Torsional levels of vinylcyclohexane

Let φ be the H–C–C–C dihedral angle of vinylcyclohexane (SMILES C=CC1CCCCC1), in one puckered conformation. In cm⁻¹, on 2π-periodic functions,

H = −(d/dφ)F(d/dφ) + V, F = 1.4 − 0.06 cos 2φ,
V = 499 − 88 cos φ − 99 cos 2φ − 358 cos 3φ + 21 cos 4φ + 25 cos 5φ.

V was fitted to MP2/def2-TZVP energies along a relaxed scan (rms error 10 cm⁻¹), and F to the inverse reduced moment of inertia; the rounded numbers define H. Let E₀ < E₁ < … be the levels whose states are even in φ. Bound the ground level E₀ and the spacings above it, and find what they prove about the shape of vinylcyclohexane. All claims are about this model, not about experiment.

Bounds, including derived ones, the tabulated min U and any figure marked "at least", are rounded outwards (lower ones down, upper ones up). Percentages come from the printed numbers.

Between 0° and 180°, V peaks at 67° (889.6) and 180° (842.0). The well at 0° has V = 0.000 and V″ = 2745.00, so its harmonic quantum is √(2·1.34000·2745.00) = 85.771 and its harmonic ground level 42.886. The well at 121° has V = 210.983 and V″ = 3438.59, so its harmonic quantum is √(2·1.42818·3438.59) = 99.105 and its harmonic ground level 260.536.

For any S(φ), Barta's inequality with exp S gives E₀ ≥ min U, where U = V − (FS′)′ − FS′². A cosine series S makes U a polynomial in cos φ, whose minimum is checked by Sturm's theorem.

S = 13 cos φ gives U ≈ 378.2 − 69.4 cos φ + 24.4 cos 2φ − 359.2 cos 3φ + 18.5 cos 4φ + 25.0 cos 5φ, with the minima 17.4 at 0° and 16.9 at 118°.

S = 17.54 cos φ + 3.55 cos 2φ gives a U with the minima 42.412 at 7° and 42.706 at 111°.

S = 12.96831 cos φ + 7.1901714 cos 2φ − 1.0995558 cos 3φ gives a U with the minima 42.656174 at 5°, 42.656175 at 17° and 161 at 124°.

cosines in S | best min U found | distance to the upper bound 42.656262, relative to the zero-point energy 42.7 | time
1 | 16.8 | 61% | 80 ms
2 | 42.41 | 0.58% | 100 ms
3 | 42.656173 | 0.00021% | 200 ms

Excited levels need another argument. Keep cos mφ for m ≤ M. Within the omitted waves H ≥ 1.34m², and only the first 5 of them couple back, so a finite matrix bounds every level from below. That floor passes E₂ only from m ≈ √(259.5/1.34) = 13.9. The upper ends are Ritz values, and the results after this table use M = 32. Rows that would repeat the one above are left out.

M | E₀ | E₂ | time
4 | [−90, 111] | [8, 558] | 6 ms
8 | [−18, 52] | [85, 336] | 9 ms
12 | [39.5, 43.4] | [187, 261] | 10 ms
16 | [42.618, 42.682] | [259.35, 259.51] | 10 ms
20 | [42.65596, 42.65660] | [259.4706, 259.4744] | 20 ms
24 | [42.656260, 42.656264] | [259.473032, 259.473052] | 20 ms
28 | [42.656261, 42.656262] | [259.473042, 259.473043] | 20 ms

In this table Barta's bound with 3 cosines is passed at M = 24. The lowest harmonic level, 42.886, is too high by at least 0.22.

With E₁ in [210.4481, 210.4482], the spacing E₁ − E₀ is 167.79 to 167.80. The same truncation works in the other sector, where the bounds are subtracted before rounding. Among sin mφ, the lowest level is 84.568 to 84.569 above E₀. E₀ is about 799.3 below the lowest peak, at 180°.

Which levels belong to the well at 121°? A Ritz vector's residual, over the certified distance to the neighbouring levels, bounds the error in any probability (Davis–Kahan), here by 6×10⁻⁵. The weights from 67° to 180°, with its symmetric images, are:

level | energy | weight
E₀ | [42.656261, 42.656262] | ≤ 0.001
E₁ | [210.4481, 210.4482] | ≤ 0.001
E₂ | [259.473042, 259.473043] | ≥ 0.999

So E₂ is the first of these levels to lie mostly in that range, and it is below the well's rim, 889.6. That conformer of vinylcyclohexane is 216.81 to 216.82 cm⁻¹ above the ground level. Against the well at 0°, the minima alone would say 210.98, and the harmonic levels 217.65.

Gaps and ratios use the printed bounds unless stated. Intermediate decimals and uncertified values are each rounded from full precision, but the harmonic levels and the differences between wells use the printed ones.